The low levels of HeH₁₀¹¹⁺ as a centred tetrahedron with a larger concentric octahedron

Nucleus 1 (charge 2) is at the origin; nuclei 2–5 (charge 1) are 1.2 from the origin along (1,1,1), (1,−1,−1), (−1,1,−1) and (−1,−1,1); nuclei 6–11 (charge 1) are 1.8 from the origin along ±x, ±y and ±z. They are held fixed. An electron in ℝ³, at distances r₁, …, r₁₁ from them, has H = −½Δ − 2/r₁ − 1/r₂ − … − 1/r₁₁ in atomic units. Which levels lie below −4.5, and in what order?

Bounds are rounded outwards (lower ones down, upper ones up). Gaps come from the printed bounds.

The point group Td makes the sites within {2–5} and {6–11} equivalent. Its 5 symmetry sectors are named here by a function that belongs to each, about the centroid, (s) being the invariant one; (x²−y²) is 2-fold, and (x,y,z) and (z(x²−y²)) are 3-fold. The second level of (s) is called 2(s). One s orbital on each of the 11 sites spans 3×(s), 2×(x,y,z) and (x²−y²), and the 33 p orbitals span 2×(s), 6×(x,y,z), 2×(x²−y²) and 3×(z(x²−y²)).

The table gives the distances Rᵢⱼ and, from their unrounded values, the potential of the other charges Zⱼ and ⟨H⟩ (rounded up) in each nucleus's own 1s orbital.
site | to 1 | to 2–5 | to 6–11 | Σ Zⱼ/Rᵢⱼ | 1s energy
1 | – | 1.2 (×4) | 1.8 (×6) | 6.67 | −8.56
2 | 1.2 | 1.96 (×3) | 1.48 (×3), 2.68 (×3) | 6.35 | −6.14
6 | 1.8 | 1.48 (×2), 2.68 (×2) | 2.55 (×4), 3.6 | 5.06 | −5.25

By Birman–Schwinger, the levels below −(3)²/2 are as many as the eigenvalues above 3 of Σ ZᵢPᵢₙ/n, where Zᵢ is site i's charge and Pᵢₙ projects on its shell n of Sturmians (hydrogen orbitals with exponent 3) in the inner product of −½Δ + 4.5. Past shell N, replacing 1/n by 0 can only lower that count, and by 1/(N+1) only raise it. The larger count is finite once 12/(N+1) < 3, from N = 4 on. Interval arithmetic gives these numbers of levels in each sector, and of states in all:
N | (s) | (x,y,z) | (x²−y²) | others | states | time
2 | ≥0 | ≥0 | ≥0 | ≥0 | ≥0 | 6 ms
3 | ≥1 | ≥0 | ≥0 | ≥0 | ≥1 | 10 ms
4 | 1–4 | 1–4 | 0–1 | 0 | 4–18 | 30 ms
6 | 2 | 1–2 | 1 | 0 | 7–10 | 60 ms
8 | 2 | 2 | 1 | 0 | 10 | 0.1 s
So exactly 10 states, not counting spin, lie below −4.5.

Moving the exponent from 3 until a count changes encloses each level E.
level | N=4 (0.1 s) | N=8 (0.3 s) | N=12 (1.8 s) | functions | last gap/(−E)
1(s) | [−9.19, −7.14] | [−8.67, −8.55] | [−8.633, −8.598] | 403 | 0.4%
2(s) | [−6.70, −3.79] | [−5.82, −5.66] | [−5.781, −5.740] | 403 | 0.7%
1(x,y,z) | [−6.77, −4.86] | [−6.416, −6.379] | [−6.4079, −6.3996] | 989 | 0.1%
2(x,y,z) | [−5.58, −3.05] | [−4.902, −4.837] | [−4.8904, −4.8811] | 989 | 0.2%
1(x²−y²) | [−5.81, −3.32] | [−5.165, −5.098] | [−5.151, −5.136] | 595 | 0.3%
Of 8 pairs of levels in different sectors, these columns order 3, 8 and 8. N = 12 proves 1(s) < 1(x,y,z) < 2(s) < 1(x²−y²) < 2(x,y,z).

The first excitation, to 1(x,y,z), costs between 2.19 and 2.24.

With all lengths times 2, N = 12 gives 1(s) in [−5.41, −5.23], 1(x,y,z) in [−3.817, −3.799], 2(s) in [−3.768, −3.689], 1(x²−y²) in [−3.218, −3.193] and 2(x,y,z) in [−3.228, −3.200]. These enclosures don't show that any pair changes order.